Josephson-coupled rotors on a graph of six sites and seven bonds

Each site has an angle θᵢ of period 2π, with Lᵢ = −i∂/∂θᵢ and θᵢⱼ = θᵢ − θⱼ. Enclose the lowest eigenvalue E₀ of
  (a) H = L₁² + 3L₂² + 3L₃² + L₄² + L₅² + L₆² − 8 cos θ₁₂ − 8 cos θ₁₃ − 60 cos θ₂₄ − 60 cos θ₃₅ − 20 cos θ₄₅ − 20 cos θ₄₆ − 20 cos θ₅₆
  (b) H = L₁² + 2L₂² + 2L₃² + L₄² + L₅² + L₆² − 12 cos θ₁₂ − 12 cos θ₁₃ − 40 cos θ₂₄ − 40 cos θ₃₅ − 20 cos θ₄₅ − 40 cos θ₄₆ − 40 cos θ₅₆
  (c) H = L₁² + L₂² + L₃² + L₄² + L₅² + L₆² − 60 cos θ₁₂ − 60 cos θ₁₃ − 6 cos θ₂₄ − 6 cos θ₃₅ − 16 cos θ₄₅ − 6 cos θ₄₆ − 6 cos θ₅₆
  (d) H = L₁² + L₂² + 2L₃² + 2L₄² + 2L₅² + 2L₆² − 8 cos θ₁₂ − 8 cos θ₁₃ − 8 cos θ₂₄ − 40 cos θ₃₅ − 40 cos θ₄₅ − 8 cos θ₄₆ − 8 cos θ₅₆

Bounds are rounded outwards (lower ones down, upper ones up). Percentages come from the rounded numbers as printed.

(a) For positive ψ, the least value of Hψ/ψ is a lower bound (Barta). Take ln ψ = (1/2) cos θ₁₂ + (1/2) cos θ₁₃ + 2 cos θ₂₄ + 2 cos θ₃₅ + cos θ₄₅ + (3/2) cos θ₄₆ + (3/2) cos θ₅₆. With aᵢⱼ for its coefficients and sᵢ = Σⱼ aᵢⱼ, Lᵢ²ψ/ψ = Σⱼ aᵢⱼ cos θᵢⱼ − (Σⱼ aᵢⱼ sin θᵢⱼ)², and by Cauchy–Schwarz the square is at most sᵢΣⱼ aᵢⱼ sin²θᵢⱼ. The sites have s = 1, 5/2, 5/2, 9/2, 9/2, 3. For H = Σ CᵢLᵢ² − Σ Jᵢⱼ cos θᵢⱼ, a bond with cosine c then contributes at least −aᵢⱼ(Cᵢsᵢ + Cⱼsⱼ)(1 − c²) − [Jᵢⱼ − aᵢⱼ(Cᵢ + Cⱼ)]c:
  1–2, 1–3: −(17/4)(1 − c²) − 6c ≥ −433/68, at c = 12/17
  2–4, 3–5: −24(1 − c²) − 52c ≥ −52, at c = 1
  4–5: −9(1 − c²) − 18c ≥ −18, at c = 1
  4–6, 5–6: −(45/4)(1 − c²) − 17c ≥ −3181/180, at c = 34/45
Adding the minima, E₀ ≥ −170.0798.

For an upper bound, take cos⁴(θ₁₂/2) cos¹⁰(θ₂₄/2) cos¹⁰(θ₃₅/2) cos¹²(θ₄₅/2) cos¹²(θ₄₆/2). These bonds form a tree, so their angles are independent. A power n has ⟨cos θ⟩ = n/(n + 1), and adds n²/(8n − 4) to ⟨L²⟩ at each end. A bond outside the tree has the product of these means along its path, as the sines average to 0. So ⟨H⟩ = 4·(4/7) + 4·(25/19) + 4·(25/19) + 2·(36/23) + 2·(36/23) − 8·(4/5) − 8·(4/5)·(10/11)·(12/13)·(10/11) − 60·(10/11) − 60·(10/11) − 20·(12/13) − 20·(12/13) − 20·(12/13)·(12/13) ≤ −155.2648.

Hence −170.0798 ≤ E₀ ≤ −155.2648, a gap of 36% of the trial energy's height above the classical minimum (196 − 155.2648 = 40.7352).

(b) Take ln ψ = (1/2) cos θ₁₂ + (1/2) cos θ₁₃ + 2 cos θ₂₄ + 2 cos θ₃₅ + cos θ₄₅ + 2 cos θ₄₆ + 2 cos θ₅₆. The sites have s = 1, 5/2, 5/2, 5, 5, 4. The bonds give
  1–2, 1–3: −3(1 − c²) − (21/2)c ≥ −21/2, at c = 1
  2–4, 3–5: −20(1 − c²) − 34c ≥ −689/20, at c = 17/20
  4–5: −10(1 − c²) − 18c ≥ −181/10, at c = 9/10
  4–6, 5–6: −18(1 − c²) − 36c ≥ −36, at c = 1
Adding the minima, E₀ ≥ −180.

For an upper bound, take cos⁶(θ₁₂/2) cos¹⁰(θ₂₄/2) cos¹⁰(θ₃₅/2) cos¹⁶(θ₄₆/2) cos¹⁶(θ₅₆/2). So ⟨H⟩ = 3·(9/11) + 3·(25/19) + 3·(25/19) + 2·(64/31) + 2·(64/31) − 12·(6/7) − 12·(6/7)·(10/11)·(16/17)·(16/17)·(10/11) − 40·(10/11) − 40·(10/11) − 20·(16/17)·(16/17) − 40·(16/17) − 40·(16/17) ≤ −164.9459.

Hence −180 ≤ E₀ ≤ −164.9459, a gap of 39% of the trial energy's height above the classical minimum (204 − 164.9459 = 39.0541).

(c) Take ln ψ = 3 cos θ₁₂ + 3 cos θ₁₃ + (1/2) cos θ₂₄ + (1/2) cos θ₃₅ + (3/2) cos θ₄₅ + (1/2) cos θ₄₆ + (1/2) cos θ₅₆. The sites have s = 6, 7/2, 7/2, 5/2, 5/2, 1. The bonds give
  1–2, 1–3: −(57/2)(1 − c²) − 54c ≥ −2055/38, at c = 18/19
  2–4, 3–5: −3(1 − c²) − 5c ≥ −61/12, at c = 5/6
  4–5: −(15/2)(1 − c²) − 13c ≥ −197/15, at c = 13/15
  4–6, 5–6: −(7/4)(1 − c²) − 5c ≥ −5, at c = 1
Adding the minima, E₀ ≥ −141.4579.

For an upper bound, take cos¹⁶(θ₁₂/2) cos¹⁶(θ₁₃/2) cos⁶(θ₂₄/2) cos¹⁰(θ₄₅/2) cos⁶(θ₄₆/2). So ⟨H⟩ = 2·(64/31) + 2·(64/31) + 2·(9/11) + 2·(25/19) + 2·(9/11) − 60·(16/17) − 60·(16/17) − 6·(6/7) − 6·(16/17)·(16/17)·(6/7)·(10/11) − 16·(10/11) − 6·(6/7) − 6·(10/11)·(6/7) ≤ −132.4267.

Hence −141.4579 ≤ E₀ ≤ −132.4267, a gap of 33% of the trial energy's height above the classical minimum (160 − 132.4267 = 27.5733).

(d) Take ln ψ = cos θ₁₂ + (1/2) cos θ₁₃ + (1/2) cos θ₂₄ + (3/2) cos θ₃₅ + (3/2) cos θ₄₅ + (1/2) cos θ₄₆ + (1/2) cos θ₅₆. The sites have s = 3/2, 3/2, 2, 5/2, 7/2, 1. The bonds give
  1–2: −3(1 − c²) − 6c ≥ −6, at c = 1
  1–3: −(11/4)(1 − c²) − (13/2)c ≥ −13/2, at c = 1
  2–4: −(13/4)(1 − c²) − (13/2)c ≥ −13/2, at c = 1
  3–5: −(33/2)(1 − c²) − 34c ≥ −34, at c = 1
  4–5: −18(1 − c²) − 34c ≥ −613/18, at c = 17/18
  4–6: −(7/2)(1 − c²) − 6c ≥ −85/14, at c = 6/7
  5–6: −(9/2)(1 − c²) − 6c ≥ −13/2, at c = 2/3
Adding the minima, E₀ ≥ −99.6270.

For an upper bound, take cos⁶(θ₁₂/2) cos⁶(θ₁₃/2) cos⁸(θ₃₅/2) cos¹⁰(θ₄₅/2) cos⁴(θ₄₆/2). So ⟨H⟩ = 2·(9/11) + 3·(9/11) + 4·(16/15) + 4·(25/19) + 4·(4/7) − 8·(6/7) − 8·(6/7) − 8·(6/7)·(6/7)·(8/9)·(10/11) − 40·(8/9) − 40·(10/11) − 8·(4/5) − 8·(10/11)·(4/5) ≤ −86.6947.

Hence −99.6270 ≤ E₀ ≤ −86.6947, a gap of 39% of the trial energy's height above the classical minimum (120 − 86.6947 = 33.3053).